The magnetization curve of a spin-½ Heisenberg strip with three sites, two triangles and two squares per cell

Each cell n ∈ ℤ has spins aₙ, bₙ and cₙ of length ½ (ħ = 1), and

H = H₀ − h Sᶻ_total, with H₀ = Σₙ [2 (aₙ·bₙ + aₙ·bₙ₊₁ + bₙ·aₙ₊₁ + bₙ·bₙ₊₁) + aₙ·cₙ + cₙ·aₙ₊₁].

Bound M, the ground state's Sᶻ per cell, for h ≥ 0.

Bounds on energies, M and h are rounded outwards (lower ones down, upper ones up). Widths come from the printed bounds.

Let e(h) be the ground-state energy per cell. At h = 3, the translates of

K = a₁·b₁ + a₂·b₂ + a₁·c₁ + c₁·a₂ + 2 a₁·b₂ + 2 b₁·a₂ + 2 b₁·b₂ − 1.5 aᶻ₁ − 1.5 aᶻ₂ − 1.5 bᶻ₁ − 1.5 bᶻ₂ − 3 cᶻ₁

add up to H. The lowest sectors of K begin at −2.311 for total Sᶻ = −½ (10 states), −4.655 for ½ (10), −4.151 for 3/2 (5) and −2 for 5/2 (1). So e(3) ≥ −4.655.

Below, L ≤ e comes in the same way from clusters of up to ten spins, with the best added operator that cancels between translates. These are separate certificates, which are not printed, and L(3) = −3.913 improves on the bound from K. A matrix-product state with ⟨H₀⟩ ≤ ε and magnetization m (both rounded safely) gives e ≤ U = ε − hm, rounded up. Reversing all spins shows that M ≥ 0 for h > 0. A ground state at h is a trial state at h′, so (h′ − h)M ≤ U(h) − L(h′), and the best h′ on each side gives the last column. A cluster certificate proves M = 1.5 for h > 7.303.

h | ε | m | U | L | proved M
0 | −2.368 | 0.1439 | −2.368 | −2.476 | within ±0.49
0.6 | −2.3336 | 0.4358 | −2.595 | −2.66 | 0.19 to 0.54
1.2 | −2.2911 | 0.5 | −2.8911 | −2.946 | 0.38 to 0.56
1.8 | −2.2911 | 0.5 | −3.1911 | −3.247 | 0.44 to 0.61
2.4 | −2.2911 | 0.5 | −3.4911 | −3.557 | 0.46 to 0.71
3 | −1.8684 | 0.6545 | −3.8319 | −3.913 | 0.49 to 0.87
3.6 | −1.4543 | 0.7804 | −4.2637 | −4.35 | 0.58 to 1.02
4.2 | −0.7031 | 0.9697 | −4.7758 | −4.872 | 0.71 to 1.12
4.8 | −0.2822 | 1.0638 | −5.3884 | −5.476 | 0.86 to 1.21
5.4 | 0.0899 | 1.1368 | −6.0488 | −6.117 | 0.98 to 1.27
6 | 0.4921 | 1.2073 | −6.7517 | −6.834 | 1.06 to 1.32
6.6 | 0.9983 | 1.2875 | −7.4992 | −7.58 | 1.15 to 1.38
7.2 | 1.8957 | 1.4168 | −8.3052 | −8.327 | 1.22 to 1.492
7.8 | 2.5 | 1.5 | −9.2 | −9.2 | 1.5

The trial states stay at m ≈ 1/2 (1/3 of saturation) from h = 1.2 to 2.4, but with U − L up to 0.0659 there, M is held only loosely. The trial state at h = 1.2 has, averaged over n, ⟨aᶻₙ⟩ = −0.299, ⟨bᶻₙ⟩ = 0.340, ⟨cᶻₙ⟩ = 0.459, ⟨aₙ·bₙ⟩ = −0.340, ⟨aₙ·cₙ⟩ = −0.284, ⟨cₙ·aₙ₊₁⟩ = −0.284, ⟨aₙ·bₙ₊₁⟩ = −0.361, ⟨bₙ·aₙ₊₁⟩ = −0.361 and ⟨bₙ·bₙ₊₁⟩ = 0.199.

At h = 1.8, the rows 0.6 and 3 give (−2.66 + 3.1911)/1.2 ≤ M ≤ (−3.1911 + 3.913)/1.2. That interval depends on the cluster (a run of sites in the order a₁, b₁, c₁, a₂, …) as follows.

best of up to three clusters of each length, by the sum of both L | L(0.6) | L(3) | M(1.8) | width, as a part of saturation | time
a₁…b₂ | −3.504 | −4.655 | 0 to 1.22 | 81% | 0.05 s
a₁…c₂ | −3.438 | −4.638 | 0 to 1.21 | 81% | 0.09 s
b₁…b₃ | −2.862 | −4.185 | 0.27 to 0.83 | 37% | 0.1 s
a₁…b₃ | −2.732 | −4.018 | 0.38 to 0.69 | 21% | 0.3 s
b₁…a₄ | −2.702 | −3.952 | 0.40 to 0.64 | 16% | 1 s
first table (up to 10 spins) | −2.66 | −3.913 | 0.44 to 0.61 | 11% | 9 s

The rounded table can't prove an exactly flat plateau, but it limits how wide one can be. A state of magnetization M has ⟨H₀⟩ ≥ L + hM for every row of the first table. To be a ground state it must lie at or below every trial energy, which is possible only between the fields listed here for chosen values of M.

M | ⟨H₀⟩ ≥ | lowest h | highest h
0 | −2.476 | 0 | (−2.3336 + 2.476)/0.4358 ≤ 0.33
1/2 | −2.346 | (−2.346 + 2.368)/(0.5 − 0.1439) ≥ 0.06 | (−1.8684 + 2.346)/(0.6545 − 0.5) ≤ 3.10
1 | −0.672 | (−0.672 + 1.4543)/(1 − 0.7804) ≥ 3.56 | (0.0899 + 0.672)/(1.1368 − 1) ≤ 5.57